Building Bazley's bound for ¹A₁, ³A₁ and ³B₂ in He₃⁴⁺ (isosceles triangle with apex angle 45°, R = 1.25 bohr)

Two electrons move in the continuum around fixed nuclei: He(1) and He(3) are each a distance R from He(2), at an angle of 45°, where R = 1.25. In atomic units Ĥ = h₁ + h₂ + 1/r₁₂, with h = −∇²/2 − 2/r_He(1) − 2/r_He(2) − 2/r_He(3). Energies omit the nuclear repulsion, 4/0.9567 + 2·4/1.25 ≈ 10.581. The point group is C2v, with He(1) at (0, 0.48, −0.38), He(2) at (0, 0, 0.77) and He(3) at (0, −0.48, −0.38). In each of the sectors ¹A₁ (totally symmetric), ³A₁ and ³B₂ (transforming like y), the levels are E₀ ≤ E₁ ≤ …, with each multiplet counted once. Which configurations carry the lower bound on E₀?

Bounds are rounded outwards (lower ones down, upper ones up). Gaps and percentages come from the printed numbers.

The states of h below −1.49 are counted by the eigenvalues above 1 of its Birman–Schwinger kernel. Expanding that in 1518 Sturmians, with a bound on the rest, shows that eigenvalue number 14 is at most 0.944, so there are only 13: 6×a₁ + 3×b₂ + 3×b₁ + a₂. Gaussian orbitals |i⟩ approximate those, and 4×a₁ + 2×b₂ + 2×b₁ + a₂ more, marked °, allow for correlation. Bounds on their residuals prove h ≥ Σ eᵢ|i⟩⟨i| − 1.49(1 − P), where P projects on all 22. These are the main ones used below, with their radius about the centre of charge, their mean inverse distance from each kind of centre (which shows where they sit) and their e:

orbital | √⟨r²⟩ | ⟨1/r_He(1)⟩ | ⟨1/r_He(2)⟩ | e
1a₁ | 0.785 | 1.61 | 1.15 | −6.353
2a₁ | 1.05 | 1.02 | 1.94 | −4.524
1b₂ | 1.05 | 1.53 | 0.78 | −4.139
3a₁ | 1.9 | 0.73 | 0.61 | −2.528
4a₁ | 1.8 | 0.72 | 0.77 | −2.186
2b₂ | 1.8 | 0.71 | 0.76 | −2.175
5a₁ | 2.3 | 0.55 | 0.64 | −1.890
6a₁ | 2.2 | 0.57 | 0.58 | −1.847
3b₂ | 2.5 | 0.59 | 0.45 | −1.791
7a₁° | 1.8 | 0.97 | 0.76 | −1.193
9a₁° | 1.5 | 1.41 | 0.96 | −0.596
10a₁° | 1.9 | 0.88 | 1.35 | −0.557
5b₂° | 1.8 | 1.44 | 0.66 | −0.448

Without repulsion a configuration has its bare energy, the sum of its e. A state with an electron outside P is only known to lie above −6.353 − 1.49 = −7.843, a ceiling on every bound from these orbitals. Bazley's projection restores part of the repulsion: by Cauchy–Schwarz, 1/r₁₂ is at least the operator that is (Q r₁₂ Q)⁻¹ on a set Q of configurations and 0 elsewhere, so that replacement lowers every level. A bound is set either by an eigenvalue of the matrix inside Q or by something left outside. Q starts from the lowest configuration. Each later step adds the lowest one outside if that holds the bound down, and otherwise the one that gains most at that step. The first few give a certificate: with their bare energies D on a diagonal and a rounded matrix M ≥ Q r₁₂ Q, completing squares in D + M⁻¹ − x leaves as many negative ones as there are eigenvalues below x. That is done with the exact M⁻¹ and shown rounded, without terms under 0.0005, and rounding M and x can leave it a little below the table's row for the same configurations. The conclusions use each table's last row, and not these short certificates.

¹A₁ has 10·11/2 (a₁⊗a₁) + 5·6/2 (b₂⊗b₂) + 5·6/2 (b₁⊗b₁) + 2·3/2 (a₂⊗a₂) = 88 configurations. From above, 256 correlated Gaussians give −11.4956, which leaves 1.2104 to recover from bare (1a₁)².

added to Q | its bare energy | bound set by | E₀ ≥ | recovered
(1a₁)² | −6.353 − 6.353 = −12.706 | Q's matrix | −11.706 | 82.6%
1a₁ 3a₁ | −6.353 − 2.528 = −8.881 | Q's matrix | −11.677 | 85.0%
1a₁ 7a₁° | −6.353 − 1.193 = −7.546 | Q's matrix | −11.648 | 87.4%
(1b₂)² | −4.139 − 4.139 = −8.278 | Q's matrix | −11.630 | 88.9%
(2a₁)² | −4.524 − 4.524 = −9.048 | Q's matrix | −11.612 | 90.4%
1b₂ 5b₂° | −4.139 − 0.448 = −4.587 | Q's matrix | −11.608 | 90.7%
1b₂ 3b₂ | −4.139 − 1.791 = −5.930 | Q's matrix | −11.602 | 91.2%
all 88 |  | Q's matrix | −11.552 | 95.3%

For the first three, with x = −11.65:

rows of M | rows of M⁻¹, to four decimals | diagonal of D + M⁻¹ − x
1.001  −0.248  −0.157 | 1.0727  0.1944  0.1630 | 0.0167
−0.248  1.842  −0.565 | 0.1944  0.6395  0.2295 | 3.4085
−0.157  −0.565  1.707 | 0.1630  0.2295  0.6768 | 4.7808

The quadratic form is about 4.781(v₃ + 0.034v₁ + 0.048v₂)² + 3.397(v₂ + 0.055v₁)² + 0.0009v₁². Outside Q nothing is below 1a₁ 2a₁ at −10.877, so E₀ ≥ −11.65, against the table's −11.648.

³A₁ has 10·9/2 (a₁⊗a₁) + 5·4/2 (b₂⊗b₂) + 5·4/2 (b₁⊗b₁) + 2·1/2 (a₂⊗a₂) = 66 configurations. From above, 256 correlated Gaussians give −10.1008, which leaves 0.7762 to recover from bare 1a₁ 2a₁.

added to Q | its bare energy | bound set by | E₀ ≥ | recovered
1a₁ 2a₁ | −6.353 − 4.524 = −10.877 | Q's matrix | −10.178 | 90.1%
2a₁ 3a₁ | −4.524 − 2.528 = −7.052 | Q's matrix | −10.164 | 91.9%
2a₁ 7a₁° | −4.524 − 1.193 = −5.717 | Q's matrix | −10.153 | 93.3%
1a₁ 5a₁ | −6.353 − 1.890 = −8.243 | Q's matrix | −10.147 | 94.0%
1a₁ 10a₁° | −6.353 − 0.557 = −6.910 | Q's matrix | −10.140 | 94.9%
1a₁ 6a₁ | −6.353 − 1.847 = −8.200 | Q's matrix | −10.138 | 95.2%
2a₁ 4a₁ | −4.524 − 2.186 = −6.710 | Q's matrix | −10.135 | 95.6%
all 66 |  | Q's matrix | −10.115 | 98.2%

For the first three, with x = −10.155:

rows of M | rows of M⁻¹, to four decimals | diagonal of D + M⁻¹ − x
1.432  −0.265  −0.157 | 0.7281  0.1099  0.0861 | 0.0061
−0.265  2.135  −0.485 | 0.1099  0.5131  0.1367 | 3.6161
−0.157  −0.485  1.947 | 0.0861  0.1367  0.5546 | 4.9926

The quadratic form is about 4.993(v₃ + 0.017v₁ + 0.027v₂)² + 3.612(v₂ + 0.030v₁)² + 0.0014v₁². Outside Q nothing is below 1a₁ 3a₁ at −8.881, so E₀ ≥ −10.155, against the table's −10.153.

³B₂ has 10·5 (a₁⊗b₂) + 5·2 (b₁⊗a₂) = 60 configurations. From above, 256 correlated Gaussians give −9.6697, which leaves 0.8223 to recover from bare 1a₁ 1b₂.

added to Q | its bare energy | bound set by | E₀ ≥ | recovered
1a₁ 1b₂ | −6.353 − 4.139 = −10.492 | Q's matrix | −9.758 | 89.3%
1b₂ 3a₁ | −4.139 − 2.528 = −6.667 | Q's matrix | −9.746 | 90.7%
1b₂ 7a₁° | −4.139 − 1.193 = −5.332 | Q's matrix | −9.737 | 91.8%
1a₁ 3b₂ | −6.353 − 1.791 = −8.144 | Q's matrix | −9.730 | 92.7%
1a₁ 5b₂° | −6.353 − 0.448 = −6.801 | Q's matrix | −9.721 | 93.8%
1a₁ 2b₂ | −6.353 − 2.175 = −8.528 | Q's matrix | −9.718 | 94.1%
1b₂ 9a₁° | −4.139 − 0.596 = −4.735 | Q's matrix | −9.715 | 94.5%
all 60 |  | Q's matrix | −9.687 | 97.9%

For the first three, with x = −9.738:

rows of M | rows of M⁻¹, to four decimals | diagonal of D + M⁻¹ − x
1.362  −0.227  −0.134 | 0.7596  0.1047  0.0808 | 0.0056
−0.227  2.009  −0.470 | 0.1047  0.5433  0.1441 | 3.6143
−0.134  −0.470  1.869 | 0.0808  0.1441  0.5771 | 4.9831

The quadratic form is about 4.983(v₃ + 0.016v₁ + 0.029v₂)² + 3.610(v₂ + 0.028v₁)² + 0.0014v₁². Outside Q nothing is below 2a₁ 1b₂ at −8.663, so E₀ ≥ −9.738, against the table's −9.737.

Taking out of the full Q every configuration with an orbital of one symmetry lowers the bounds by:

orbitals | ¹A₁ | ³A₁ | ³B₂
a₁ | 1.154 (to bare (1a₁)²) | 0.762 (to bare 1a₁ 2a₁) | 0.805 (to bare 1a₁ 1b₂)
b₂ | 0.039 | 0.005 | 0.805 (to bare 1a₁ 1b₂)
b₁ | 0.016 | 0.003 | 0.003
a₂ | 0.002 | under 0.001 | 0.003

The full bounds took 5.7 s. In the vector that attains each (uncertified), the slack comes from the projected repulsion and from replacing h by e. Those two parts reach from the unrounded bound up to that vector's own true energy, and so need not add up to the gap to the Gaussians' upper bound. That gap is also given relative to the ionization energy (the ion's ground energy, from a separate trial function, less this level's upper bound: −6.351 + 11.495 = 5.144 for ¹A₁, −6.351 + 10.100 = 3.749 for ³A₁, −6.351 + 9.669 = 3.318 for ³B₂).

sector | leading weights | true − projected repulsion | ⟨h₁ + h₂⟩ − bare | gap
¹A₁ | (1a₁)² 0.985, 1a₁ 3a₁ 0.0037, 1a₁ 2a₁ 0.0035 | 1.1577 − 1.0987 = 0.0590 | 0.0052 | 0.0564 (1.1%)
³A₁ | 1a₁ 2a₁ 0.996, 2a₁ 3a₁ 0.0010, 1a₁ 5a₁ 0.0010 | 0.7578 − 0.7479 = 0.0099 | 0.0044 | 0.0142 (0.38%)
³B₂ | 1a₁ 1b₂ 0.994, 1a₁ 3b₂ 0.0017, 1b₂ 3a₁ 0.00093 | 0.7994 − 0.7864 = 0.0130 | 0.0050 | 0.0173 (0.52%)